Sums of squares for a spin-½ chain with XIZ, ZIX, XZ, ZX and YY terms

Each site n ∈ ℤ has a spin ½, with Pauli matrices Xₙ, Yₙ, Zₙ, and

H = Σₙ [−XₙZₙ₊₂ − ZₙXₙ₊₂ − 0.25 (XₙZₙ₊₁ + ZₙXₙ₊₁) + 0.5 YₙYₙ₊₁].

Bound the ground-state energy per site, e, by writing H as a constant plus squares.

Bounds are rounded outwards (lower ones down, upper ones up), but values after ≈ are rounded to the nearest. Gaps come from the printed numbers.

Term by term, e ≥ −3. Anticommuting terms do better, with a term shared among its translates where that helps: (−0.125X₁Z₂ − 0.125X₂Z₃)² = 0.03125, (−0.5X₁Z₃ − 0.5X₃Z₅)² = 0.5, (−0.125Z₁X₂ − 0.125Z₂X₃)² = 0.03125 and (−0.5Z₁X₃ + 0.5Y₂Y₃ − 0.5Z₃X₅)² = 0.75, so e ≥ −√0.03125 − √0.5 − √0.03125 − √0.75 ≥ −1.927.

A square A†A has a nonnegative mean, and a Pauli string's lies in [−1, 1]. Write ≃ for equality once summed over translates.
A = 6 + Y₂Y₃ − 4X₁Z₃ − 4X₃Z₅ has A†A = 69 + 12Y₂Y₃ − 48X₁Z₃ − 48X₃Z₅ ≃ 69 + 12Y₁Y₂ − 96X₁Z₃.
B = 6 + Y₂Y₃ − 4Z₁X₃ − 4Z₃X₅ has B†B = 69 + 12Y₂Y₃ − 48Z₁X₃ − 48Z₃X₅ ≃ 69 + 12Y₁Y₂ − 96Z₁X₃.
C = 1 − X₁Z₂ + Y₁Y₂ − Z₁X₂ has C†C = 4 − 4X₁Z₂ + 4Y₁Y₂ − 4Z₁X₂.
The summand of H is then ≃ (1/96) A†A + (1/96) B†B + (1/16) C†C − 27/16, so e ≥ −27/16 ≈ −1.6875.

Matrix-product states of bond dimension χ give e ≤ −1.343 (χ = 2), −1.445 (χ = 4), −1.448 (χ = 8) and −1.449 (χ = 16 to 32). From its unrounded means, the best has ⟨A†A⟩ = 9.0, ⟨B†B⟩ = 9.0 and ⟨C†C⟩ = 0.81. With their weights these contribute 0.094 + 0.094 + 0.051 = 0.239, which up to rounding is its excess over −27/16. The best product state found has −1.250, which puts the correlation energy at about 0.199. Gaps to −1.449 below are fractions of that.

A semidefinite program finds the best squares built from all strings, of limited length, in a window of sites, with leftover terms of H bounded by their size:

most factors | most sites spanned | window | strings | e ≥ | gap | time
1 | 1 | 4 | 13 | −2.758 | 658% | 0.02 s
1 | 1 | 12 | 37 | −2.758 | 658% | 0.02 s
2 | 2 | 4 | 40 | −2.085 | 320% | 0.02 s
2 | 2 | 10 | 112 | −2.021 | 287% | 0.1 s
2 | 3 | 6 | 100 | −1.556 | 54% | 0.09 s
3 | 3 | 4 | 112 | −2.085 | 320% | 0.05 s
3 | 3 | 6 | 208 | −1.542 | 47% | 0.5 s
2 | 3 | 10 | 184 | −1.518 | 35% | 0.6 s
3 | 3 | 8 | 304 | −1.529 | 40% | 3 s
3 | 4 | 6 | 397 | −1.527 | 39% | 3 s

So −1.518 ≤ e ≤ −1.449. The lower bound comes from the row (2, 3, 10), by a separate certificate that is not printed.

uncertified mean | best row's optimum | trial state
XₙZₙ₊₂ | 0.649 | 0.609
ZₙXₙ₊₂ | 0.649 | 0.609
XₙZₙ₊₁ | 0.269 | 0.333
ZₙXₙ₊₁ | 0.269 | 0.333
YₙYₙ₊₁ | −0.171 | −0.132